The order of the levels of a flat-bottomed well

In the continuum in three dimensions, H = −∇² + V(r) (ħ = 1, mass ½), with V(r) = −60e^(−r⁴). A level's label starts with its number of radial nodes plus one. In what order do the lowest levels come, and how short a proof does each step have?

Bounds are rounded outwards (lower ones down, upper ones up), and each staircase's heights away from the curve that it bounds, sometimes with an extra margin. Gaps between levels come from the printed numbers.

At a fixed energy ε, the reduced radial function obeys w″ = Qw, with Q = ℓ(ℓ + 1)/r² + (V − ε). By Sturm's theorem its zeros count the sector's levels below ε, and raising Q can only remove zeros. So a staircase above Q can prove that one level is below ε, and a staircase below Q that the next is above. The table lists consecutive levels from a validated integration, with the running number of states, not counting spin. It then gives the gap to the next level, between the middles of their intervals and relative to the lower one's binding energy, a separating ε, and the fewest steps found for the two staircases, with at most 60 each and round radii.

level | E between | states | gap | ε | steps
1s | −45.85 and −45.84 | 1 | 26% | −42 | 5 + 2
1p | −34.05 and −34.04 | 4 | 37% | −28 | 8 + 3
1d | −21.34 and −21.33 | 9 | 7.1% | −20.6 | 56 + 34
2s | −19.82 and −19.81 | 10 | 58% | −14 | 5 + 4
1f | −8.332 and −8.331 | 17 | 7.7% | – | none found
2p | −7.694 and −7.693 | 20 | 99.99% | −2 | 10 + 7
3s | −0.0008654 and −0.0008653 | 21 | – | – | –

Three of these pairs of staircases are written out below. On a step of height ±k², let a be k times its length. Then y = w′/w becomes k(y + k tanh a)/(k + y tanh a) for +k², and k(y − k tan a)/(k + y tan a) for −k². w starts at zero, and the last step adds a zero if it's entered with y < −k. A wall is an infinitely high step, which starts w at zero or ends the count. Each row gives the radius where a step ends, its height (proved in interval arithmetic), a, the new y and the zeros so far. The proof itself uses unrounded a and y.

For 1p < −28, Q = 2/r² + 28 − 60e^(−r⁴), and a staircase above Q must give at least one zero:
r | height | a | y | zeros
0.145 | wall | – | ∞ | 0
0.265 | 63.2 | 0.9540 | 10.72 | 0
0.38 | −3.2 | 0.2057 | 4.598 | 0
0.66 | −16.9 | 1.151 | −1.316 | 0
0.77 | −10.8 | 0.3615 | −3.015 | 0
0.9 | −0.6 | 0.1007 | −5.100 | 0
1.2 | 21.9 | 1.404 | −27.76 | 0
∞ | 28.8 | – | k ≈ 5.367 | 1

For 1d > −28, Q = 6/r² + 28 − 60e^(−r⁴), and a staircase below Q must give no zeros:
r | height | a | y | zeros
0.36 | 15.29 | 1.408 | 4.408 | 0
0.91 | −8.16 | 1.571 | −1.852 | 0
∞ | 5.02 | – | k ≈ 2.241 | 0

For 2s < −14, Q = 14 − 60e^(−r⁴), and a staircase above Q must give at least two zeros:
r | height | a | y | zeros
0.39 | −44.6 | 2.605 | −11.22 | 0
0.75 | −29.7 | 1.962 | 0.3338 | 1
0.89 | −18 | 0.5940 | −2.404 | 1
1.05 | −3.7 | 0.3078 | −5.002 | 1
∞ | 14.1 | – | k ≈ 3.755 | 2

For 1f > −14, Q = 12/r² + 14 − 60e^(−r⁴), and a staircase below Q must give no zeros:
r | height | a | y | zeros
0.44 | 18.19 | 1.877 | 4.470 | 0
0.93 | −8.74 | 1.449 | −1.473 | 0
1.1 | −0.53 | 0.1238 | −2.089 | 0
∞ | 10.03 | – | k ≈ 3.167 | 0

For 2p < −2, Q = 2/r² + 2 − 60e^(−r⁴), and a staircase above Q must give at least two zeros:
r | height | a | y | zeros
0.105 | wall | – | ∞ | 0
0.195 | 123.5 | 1.000 | 14.59 | 0
0.28 | −5.3 | 0.1957 | 6.264 | 0
0.38 | −32.1 | 0.5666 | 1.562 | 0
0.66 | −42.9 | 1.834 | 225.2 | 1
0.9 | −26.6 | 1.238 | 1.653 | 1
1 | −18 | 0.4243 | −0.2243 | 1
1.1 | −10.2 | 0.3194 | −1.311 | 1
1.25 | −1.9 | 0.2068 | −1.999 | 1
∞ | 2.8 | – | k ≈ 1.673 | 2

For 3s > −2, Q = 2 − 60e^(−r⁴), and a staircase below Q must give at most two zeros:
r | height | a | y | zeros
0.58 | −58.1 | 4.421 | 2.287 | 1
0.95 | −51.6 | 2.658 | 7.278 | 2
1.05 | −24.6 | 0.4960 | 2.561 | 2
1.15 | −15.8 | 0.3975 | 0.7021 | 2
1.25 | −8.5 | 0.2915 | −0.1612 | 2
1.45 | −3.3 | 0.3633 | −0.8816 | 2
∞ | 1.2 | – | k ≈ 1.095 | 2